Weighted clusters for the spin-1/2 Heisenberg model in a field on the triangular kagome lattice, J = (0.3, 1), h = 0.3

Spins 1/2 sit on the infinite triangular kagome lattice (a kagome lattice with a small triangle set into each triangle). Its 2D cell has nine sites (A1 to A3, B1 to B6), and B5(0,−1) is B5 shifted by (0,−1) cells. Each cell's 18 bonds form two symmetry classes:
class 1, J₁ = 0.3: A1–B1, A1–B3, A1–B5(0,−1), A1–B6(0,−1), A2–B1, A2–B2, A2–B4, A2–B5, A3–B2, A3–B3, A3–B4(−1,0), A3–B6(−1,0) (making a connected net)
class 2, J₂ = 1: B1–B2, B1–B3, B2–B3, B4–B5, B4–B6, B5–B6 (making triangles)
H = Σ J Sᵢ·Sⱼ − h Σ Sᶻᵢ counts each bond once, with h = 0.3 and ħ = 1. Bound the ground-state energy per site, e.

Bounds are rounded outwards (lower ones down, upper ones up), and the levels in the term-by-term sum down; a tiny safety margin can shift even round values. Gaps and percentages come from the printed numbers.

Let c₁, c₂ be the means of ⟨S·S⟩ over each class and m(A), m(B) those of ⟨Sᶻ⟩ over each letter's sites. Then e = 0.4 c₁ + (2/3)c₂ − 0.1 m(A) − 0.2 m(B). Let each bond take the field 0.25 |J| from an A site and (3/26)|J| from a B site. One bond splits by its total Sᶻ, with levels −0.075 ± √(0.15² + (21/1040)²), 21/1040, 27/208 in class 1; −0.75, 0.25, 7/52, 19/52 in class 2. Term by term, e ≥ −(4/3) × 0.2264 − (2/3) × 0.75 > −0.8019.

Any state bounds e from above. These repeat a unit along the given cell vectors, perhaps with commuting or disjoint gates on top, so that interval arithmetic can evaluate them on the infinite lattice.
optimized unit | repeated by | e ≤
nine unentangled spins | (1,0) (0,1) | −0.1549
nine spins with 18 commuting gates exp(−iθSᶻSᶻ), one a bond, in local axes | (1,0) (0,1) | −0.2462
one 16-site and one 11-site cluster | (1,1) (1,−2) | −0.2616
one 16-site and one 11-site cluster joined by three 4-site and two 3-site gates | (1,1) (1,−2) | −0.2629

For Anderson's cluster bound, spread one cell's total couplings, 3.6 for c₁, 6 for c₂, −0.9 for m(A) and −1.8 for m(B), over the matching terms in a cluster, to make an operator W. Averaged over its symmetry copies, ⟨W⟩ = 9e in the ground state, so e ≥ λ/9 for its lowest eigenvalue λ. The weights can be tuned, and other terms added with weights that cancel over equivalent places, since neither changes that average. These are six of 50 clusters tried with tuned weights, each the best trade-off of bound and simplicity in its size range, except IV, picked as a weaker contrast:
I, B1 with its four neighbours: B1, B2, B3, A1, A2
II, A1 with its four neighbours and two further sites: A1, B1, B3, B5(0,−1), B6(0,−1), B2, A2
III, B1 with its four neighbours and four further sites: B1, B2, B3, A3, B4(−1,0), B6(−1,0), B5(−1,0), A1, A2
IV, A1 with its four neighbours and four further sites: A1, B1, B3, B5(0,−1), B6(0,−1), A2, A3, A2(0,−1), A3(1,−1)
V, a class-2 triangle with its three neighbours and six further sites: B1, B2, B3, A1, A2, A3, B4, B5, B4(−1,0), B5(0,−1), B6(−1,0), B6(0,−1)
VI, B1 with its four neighbours and nine further sites: B1, B2, B3, A3, A1, A2, B4, B6(0,−1), B5, B5(0,−1), B6, B4(0,−1), B4(−1,0), B6(−1,0)

The table has certified lower bounds on e, with the number of free weights in brackets. The gap is from a row's best bound to the best trial state's energy, relative to that energy's magnitude, 0.2629.
cluster | sites | bonds by class | equal weights | tuned weights | added pair terms | added three-site terms | gap | seconds
I | 5 | 4+3 | −0.3117 | −0.2829 (3) | −0.2791 (7) | −0.2781 (13) | 5.8% | 0.2
II | 7 | 6+4 | −0.3564 | −0.2761 (13) | −0.2749 (37) | −0.2712 (100) | 3.2% | 1
III | 9 | 8+6 | −0.2956 | −0.2719 (10) | −0.2712 (30) | −0.2692 (92) | 2.4% | 4
IV | 9 | 8+2 | −0.5538 | −0.5501 (2) | −0.5501 (6) | −0.5501 (12) | 109% | 0.6
V | 12 | 12+6 | −0.4073 | −0.2705 (3) | −0.2704 (7) | −0.2684 (16) | 2.1% | 2
VI | 14 | 12+10 | −0.3091 | −0.2694 (16) | −0.2691 (80) | not run | 2.4% | 36
On V, tuned weights close 95% of the gap from −0.4073, added pair terms 0.069% and added three-site terms 1.4%. The 7 sites of II beat the 9 of IV by 0.2789.

Number the sites of V from 1 to 12. Each row's terms share its weight evenly.
for | terms | equal weight | mean in a ground state of that W | tuned weight
c₁ | 1–4, 1–5, 2–5, 2–6, 3–4, 3–6 | 1.8 | −0.193 | 2.65
c₁ | 4–10, 4–12, 5–7, 5–8, 6–9, 6–11 | 1.8 | 0.000 | 0.95
c₂ | 1–2, 1–3, 2–3 | 3 | −0.250 | 5.76
c₂ | 7–8, 9–11, 10–12 | 3 | −0.750 | 0.24
m(A) | 4, 5, 6 | −0.9 | 0.395 | −0.9
m(B) | 1, 2, 3 | −0.6 | −0.062 | −1.55
m(B) | 7, 8, 9, 10, 11, 12 | −1.2 | 0.000 | −0.25
Equal weights let c₂ be −0.750 on 7–8 but −0.250 on the equivalent 1–2. Tuning gives these two terms the weights 0.080 and 1.9, and both means become −0.249 in a mixture of the tuned W's lowest states. For total Sᶻ = 0, 1, 2, 3, 4, W's lowest levels are −2.4330, −2.4329, −2.4349, −2.3583, −2.1989, and no other sector goes below the least of them. With these rounded weights, interval Cholesky factorization proves W ≥ −2.4349, so e ≥ −0.2706. The table's −0.2705 comes from a separate certificate, with the weights tuned to seven decimals.

That optimum still tells apart operators that the lattice makes equivalent. Added terms equalize the set below, the best of up to four tried, using one of the four further free weights.
added terms | mean beforehand | weight
Sᶻ₁Sᶻ₂, Sᶻ₁Sᶻ₃, Sᶻ₂Sᶻ₃ | −0.083 | −0.137
Sᶻ₇Sᶻ₈, Sᶻ₉Sᶻ₁₁, Sᶻ₁₀Sᶻ₁₂ | −0.068 | 0.137
The seven earlier weights are now 2.663, 0.937, 5.831, 0.169, −0.9, −1.596, −0.204. With this rounding, W ≥ −2.4328, so e ≥ −0.2704, a gain of 0.0002.

The best lower bound is the table's entry for V with added three-site terms, whose certificate isn't printed. So −0.2684 ≤ e ≤ −0.2629, which is 0.1080 to 0.1135 below the unentangled state's −0.1549. Diagonalizing 9 sites with periods (1,0) (0,1) gives an uncertified −0.2635.
uncertified mean | optimum of cluster V | best trial state | difference × coefficient in e
c₁ | −0.1865 | −0.1730 | 0.0054
c₂ | −0.2489 | −0.2489 | 0.0000
m(A) | 0.1966 | 0.2216 | −0.0025
m(B) | 0.0406 | 0.0281 | 0.0025
The last column adds up to 0.0054, which differs from cluster V's gap of 0.0055 owing to rounding.

Retuning cluster V, without added terms, at other values of h gives these bounds, beside its uncertified means:
h | e ≥ | c₁ | c₂ | m(A) | m(B)
0.1 | −0.2572 | −0.22 | −0.25 | 0.09 | 0.01
0.5 | −0.2967 | −0.14 | −0.25 | 0.28 | 0.09
0.7 | −0.3320 | 0.06 | −0.24 | 0.49 | 0.17
1.1 | −0.4428 | 0.06 | −0.24 | 0.49 | 0.17
Used as a trial state at another h, the original ground state has energy e + (−(1/3)m(A) − (2/3)m(B))(h − 0.3), which can't be below that row's bound. Since e ≤ −0.2629, h = 0.5 gives (1/3)m(A) + (2/3)m(B) ≤ (−0.2967 + 0.2629)/(−0.2) ≤ 0.169 and h = 0.1 gives (1/3)m(A) + (2/3)m(B) ≥ (−0.2572 + 0.2629)/0.2 ≥ 0.028.